A Delsarte–Yudin test of an eigenspace embedding of the triangular graph T(9) as a ground state of 1/(r² + 1) on S²⁶

N = 36 classical particles lie on the unit sphere in ℝ²⁷, and r is the chord between two. The energy E sums 1/(r² + 1) over all 630 pairs, and E₀ is its minimum. The candidate is the vertices of the triangular graph T(9), which is distance-regular with intersection array {14, 6; 1, 4}, projected on the eigenspace −2 of its adjacency matrix and normalized.

Bounds are rounded outwards (lower ones down, upper ones up). Unlike other decimals, differences from a bound (also as percentages) use its printed value.

A vertex has 14, 21 others at graph distances 1, 2. The eigenvalue equation for the inner products t_i at distance i reads 14t₁ = −2, 1 + 7t₁ + 6t₂ = −2t₁, so they are −1/7, 1/21. Their squares sum to 4/3 over all vertices, which confirms the dimension 36/(4/3) = 27.

With t = x·y = 1 − r²/2, a pair has f(t) = 1/(3 − 2t). The zonal polynomials of S²⁶ are P₁ = t, P₂ = (27t² − 1)/26, P₃ = (29t³ − 3t)/26, … Decimals are calculated from unrounded values, and then rounded.
t | partners n | f | P₂ | P₃
−1/7 | 14 | 7/23 | −11/637 | 59/4459
1/21 | 21 | 21/61 | −23/637 | −647/120393
So E/N = ½ Σ n f = 16121/2806. The candidate's structure factors S_k = 1 + Σ n P_k are S₁ = 0, S₂ = 0, S₃ = 6148/5733, so it's a 2-design. Any configuration's S_k are sums of squares, and for h = Σ c_k P_k,
2E/N = 36c₀ − h(1) + Σ n (f − h) + Σ_(k≥1) c_k S_k.
A bound needs h ≤ f and c₁, c₂, … ≥ 0.

Interpolating f at its own −1/7, −1/7, 1/21, 1/21 gives Newton coefficients 7/23, 98/529, 4116/32269, 0.08782321, and h = 0.3388293 + 0.2313814 P₁ + 0.1429644 P₂ + 0.07873805 P₃. It proves E₀/N ≥ 5.70297, and misses the candidate by (c₃S₃)/2 ≈ 0.0422.

In an ideal 2-design, the 35 partners would have Σt = −1, Σt² = 1/3. Radau quadrature puts them at −1 and the root of 51t + 1, with weights 0.32, 34.68. The divided differences of f at −1, −1/51, −1/51 are
order 0: 1/5, 51/155, 51/155
order 1: 102/775, 5202/24025
order 2: 10404/120125
Newton's products expand as
t + 1 = 1 + P₁
(t + 1)(t + 1/51) = 26/459 + (52/51) P₁ + (26/27) P₂
So h = 121273/360375 + (26418/120125) P₁ + (30056/360375) P₂. The slack f − h = (10404/120125)(t + 1)(t + 1/51)²/(3/2 − t) is nonnegative on [−1, 1). Hence E₀/N ≥ (36c₀ − h(1))/2 = (36 × 121273/360375 − 76861/120125)/2, and
5.73741 ≤ E₀/N ≤ 5.74519.

These bounds differ by 0.00778, which is 4.1% of the 0.189 saved over random positions. Of the slack, 61.8% comes from t = −1/7 and 38.2% from t = 1/21. The candidate is not a ground state: numerical descent reaches a verified E/N ≤ 5.74243, which is below the candidate's E/N by 0.00276, or 35% of the gap. So 5.73741 ≤ E₀/N ≤ 5.74243.

Lower degrees give 5.724 (degree 1, contacts at −0.029).